Bounds from concavity in the attractive Hubbard model on the three-leg ladder at n = 1

Spin-½ electrons move on an infinite one-dimensional lattice with sites A, B and C in each cell. Each cell's bonds, with the far end's cell offset in brackets, are of three types:
  α (legs): A–A(1), C–C(1), with t = 1
  β (legs): B–B(1), with t = 1
  γ (rungs): A–B, B–C, with t = 1.5
Coordination numbers are 3 for A and C, and 4 for B.

  H = −Σ_bonds t T_ij + Σ_sites (U/2) q_i²,

with T_ij = Σ_σ (c†_iσ c_jσ + h.c.) and q_i = n_i − 1. Here U = −2. There is n = 1 electron per site, and e is the ground-state energy per site. What do energy bounds at other values of U prove about w = ⟨∂H/∂U⟩ per site, in any ground state at U = −2?

Bounds on e and w are rounded outwards (lower ones down, upper ones up). Gaps come from the printed numbers.

Here w = (1/3)⟨q_i² on A and C⟩ + (1/6)⟨q_i² on B⟩, averaged over equivalent terms. The ground state at U = −2 is a trial state at any other U, so e(U) ≤ e(−2) + (U + 2)w. A lower bound at a larger U therefore limits w from below, and one at a smaller U from above.

Lower bounds come from Anderson's argument. In a symmetry-averaged state equivalent terms have equal means, so one cell of H has the same mean as any cluster operator h with the same total coefficient for each type of term. That mean is at least the lowest level of h over all particle numbers. The equivalent sites are A ~ C. The coefficients are optimized on the sites A0 B0 A1 B1, and then on A0 B0 A1 B1 C1 A2 B2, there with T_ij and S_i·S_j allowed on further pairs (S_i the spin at i), in 1 s a point. Sites are named by position, so B1 is site B of cell 1. Upper bounds are from matrix-product states of bond dimension up to 56. The gap between the two is given relative to the energy that the upper bound gains over uncorrelated sites, filled at random so as to minimize just the on-site terms.

At U = −2, with sites numbered from 1 as listed, the coefficients on four sites round to
  h = −2 T_13 − T_24 − 3(T_12 + T_34)/2 − 2(q_1² + q_3²)/2 − (q_2² + q_4²)/2.
With 0, 1, 2, … electrons the lowest levels are about −3.00, −5.27, −8.07, −7.82, −8.160, −7.82, −8.07, −5.27, −3.00. The proved minimum gives e ≥ −8.1604/3 ≥ −2.721.

At U = −4, the coefficients on four sites round to
  h = −2 T_13 − T_24 − 3(T_12 + T_34)/2 − 4(q_1² + q_3²)/2 − 2(q_2² + q_4²)/2.
The levels are about −6.00, −7.50, −10.14, −9.55, −10.331, −9.55, −10.14, −7.50, −6.00. The proved minimum gives e ≥ −10.3307/3 ≥ −3.444.

The table's other lower bounds, including all those on 7 sites, come from separate certificates that are not shown. Unless stated otherwise, what follows uses the better lower bound in each row.
U | lower bound, 4 sites | lower bound, 7 sites | upper bound | uncorrelated sites | gap
−8 | −5.063 | −4.793 | – | – | –
−6 | −4.230 | −3.986 | – | – | –
−4 | −3.444 | −3.249 | −3.054 | −2.000 | 19%
−3 | −3.073 | −2.912 | – | – | –
−2 | −2.721 | −2.595 | −2.388 | −1.000 | 15%
−1.5 | −2.553 | −2.446 | – | – | –
−1 | −2.393 | −2.304 | −2.098 | −0.500 | 13%
−0.5 | −2.243 | −2.169 | – | – | –
0 | −2.109 | −2.041 | – | – | –

The chords from U = −2 are:
  to −8: w ≤ (−2.388 + 4.793)/6 ≤ 0.401
  to −6: w ≤ (−2.388 + 3.986)/4 ≤ 0.400
  to −4: w ≤ (−2.388 + 3.249)/2 ≤ 0.431
  to −3: w ≤ (−2.388 + 2.912) ≤ 0.524
  to −1.5: w ≥ (−2.446 + 2.388)/0.5 ≥ −0.116
  to −1: w ≥ (−2.304 + 2.388) ≥ 0.084
  to −0.5: w ≥ (−2.169 + 2.388)/1.5 ≥ 0.146
  to 0: w ≥ (−2.041 + 2.388)/2 ≥ 0.173
So 0.173 ≤ w ≤ 0.400, from U = 0 and −6. The trial state has 0.304 (uncertified). With four sites the range is 0.139 to 0.446. The short chord to −1.5 is not the best, and over so small a step the gap 0.207 amounts to 0.41 in w.

At U = −4 the best chords go to 0 and −8: w ≥ (−2.041 + 3.054)/4 ≥ 0.253 and w ≤ (−3.054 + 4.793)/4 ≤ 0.435, against 0.363 in the trial state.
At U = −1 the best chords go to 0 and −6: w ≥ (−2.041 + 2.098) ≥ 0.057 and w ≤ (−2.098 + 3.986)/5 ≤ 0.378, against 0.276 in the trial state.
These two ranges overlap, so they do not prove that w changes at all. Concavity also fills in the table: e(−1.75) is at least the average of −2.595 and −2.446, so at least −2.521, and at most −2.388 + 0.25 × (0.400) ≤ −2.288.